Consistent marginals for the spin-(½, 1) Heisenberg cross-coupled ladder

Each cell n ∈ ℤ has spins aₙ and bₙ of lengths ½ and 1 (ħ = 1), and

H = Σₙ [aₙ·aₙ₊₁ + bₙ·bₙ₊₁ + 0.25 aₙ·bₙ + 0.5 (aₙ·bₙ₊₁ + bₙ·aₙ₊₁)].

Bound the ground-state energy per cell, e, by requiring a cluster's density matrix to look translation invariant.

Gaps and percentages come from the printed, rounded numbers, unless stated otherwise.

On the consecutive sites a₁, b₁, a₂, b₂, a₃, b₃ (written a₁…b₃), sharing each term equally among its copies gives

K = (1/2) (a₁·a₂ + a₂·a₃ + b₁·b₂ + b₂·b₃) + (1/12) (a₁·b₁ + a₂·b₂ + a₃·b₃) + (1/4) (a₁·b₂ + a₂·b₃ + b₁·a₂ + b₂·a₃),

whose translates add up to H. The lowest sectors of K begin at −1.946 for total spin ½ (13 multiplets), −2.2689 for 3/2 (17) and −1.294 for 5/2 (12). So e ≥ −2.2689 (bounds are verified and rounded outwards). Averaged over translations, the true state has the same reduced density matrix (marginal) on a₁…b₂ and a₂…b₃, and minimizing ⟨K⟩ under that condition raises the bound to −2.2555. To see what matters, each row below requires one more operator to have the same mean on all its copies in the cluster. Each was picked for its gain and simplicity, from up to 13 tried at that step.

operator | copies' means in the previous optimal density matrix | e ≥ | part of the full gain so far | lost if only this row is dropped (from unrounded values)
aₙ·bₙ | 0.466, 0.437, 0.466 | −2.2585 | 78% | 94%
aₙ·bₙ₊₁ | −0.508, −0.574 | −2.2567 | 91% | 9%
bₙ·aₙ₊₁ | −0.568, −0.515 | −2.2555 | 100% | 9%

The multipliers of these conditions add terms that cancel between translates. Rounded, they give the certificate

K′ = 0.5 a₁·a₂ + 0.5 a₂·a₃ + 0.5 b₁·b₂ + 0.5 b₂·b₃ + 0.335 a₁·b₁ − 0.42 a₂·b₂ + 0.335 a₃·b₃ + 0.295 a₁·b₂ + 0.205 a₂·b₃ + 0.205 b₁·a₂ + 0.295 b₂·a₃.

The lowest sectors of K′ begin at −2.254 for total spin ½, −2.25553 for 3/2 and −1.283 for 5/2. So e ≥ −2.2556. The last row's −2.2555 uses the multipliers before rounding, in a separate certificate.

Matrix-product states of bond dimension χ give e ≤ −1.920 (χ = 2), −2.065 (χ = 4), −2.101 (χ = 8), −2.115 (χ = 16) and −2.117 (χ = 32). The best product state found has −1.625, so the correlation energy is about 0.492. The table's three lower bounds impose no condition, equal means for the terms of H, and equal marginals. The gap from the third to −2.117 is given relative to the correlation energy.

best cluster tried of each length | states | no condition | terms of H | marginals | gap | time
b₁…b₃ | 108 | −2.447 | −2.438 | −2.438 | 65% | 0.06 s
a₁…b₃ | 216 | −2.2689 | −2.2555 | −2.2555 | 28% | 0.08 s
a₁…a₄ | 432 | −2.308 | −2.2552 | −2.2552 | 28% | 0.1 s
a₁…b₄ | 1296 | −2.320 | −2.2552 | −2.2552 | 28% | 0.2 s
b₁…b₅ | 3888 | −2.251 | −2.204 | −2.188 | 14% | 5 s

Hence −2.188 ≤ e ≤ −2.117. The lower bound comes from the marginals on b₁…b₅, by a separate certificate that is not printed. On b₁…b₅, operators outside H close 18% of the gap left at −2.204.

uncertified mean | optimum on 6 spins | on 9 | trial state
aₙ·aₙ₊₁ | −0.414 | −0.399 | −0.383
bₙ·bₙ₊₁ | −1.414 | −1.382 | −1.331
aₙ·bₙ | 0.456 | 0.450 | 0.461
aₙ·bₙ₊₁ | −0.542 | −0.514 | −0.519
bₙ·aₙ₊₁ | −0.542 | −0.525 | −0.519

The optimum has entropy 2.16 bits on a₁…b₃ but 2.51 on a₁…b₂, a drop that no translation-invariant state can have. On b₁…b₅ the drop is 0.78 bits.

With coefficient g on O = aₙ·bₙ₊₁ + bₙ·aₙ₊₁, equal marginals within a₁…b₄ and freshly optimized trial states with χ ≤ 16 give:

g | e ≥ | e ≤ | product state | gap | ⟨O⟩ at the optimum | in the trial state
0.25 | −2.037 | −1.890 | −1.375 | 29% | −0.551 | −0.684
0.5 | −2.2552 | −2.115 | −1.625 | 29% | −1.086 | −1.040
0.75 | −2.551 | −2.394 | −1.875 | 30% | −1.253 | −1.181
1 | −2.876 | −2.700 | −2.125 | 31% | −1.333 | −1.256
1.5 | −3.564 | −3.349 | −2.625 | 30% | −1.410 | −1.332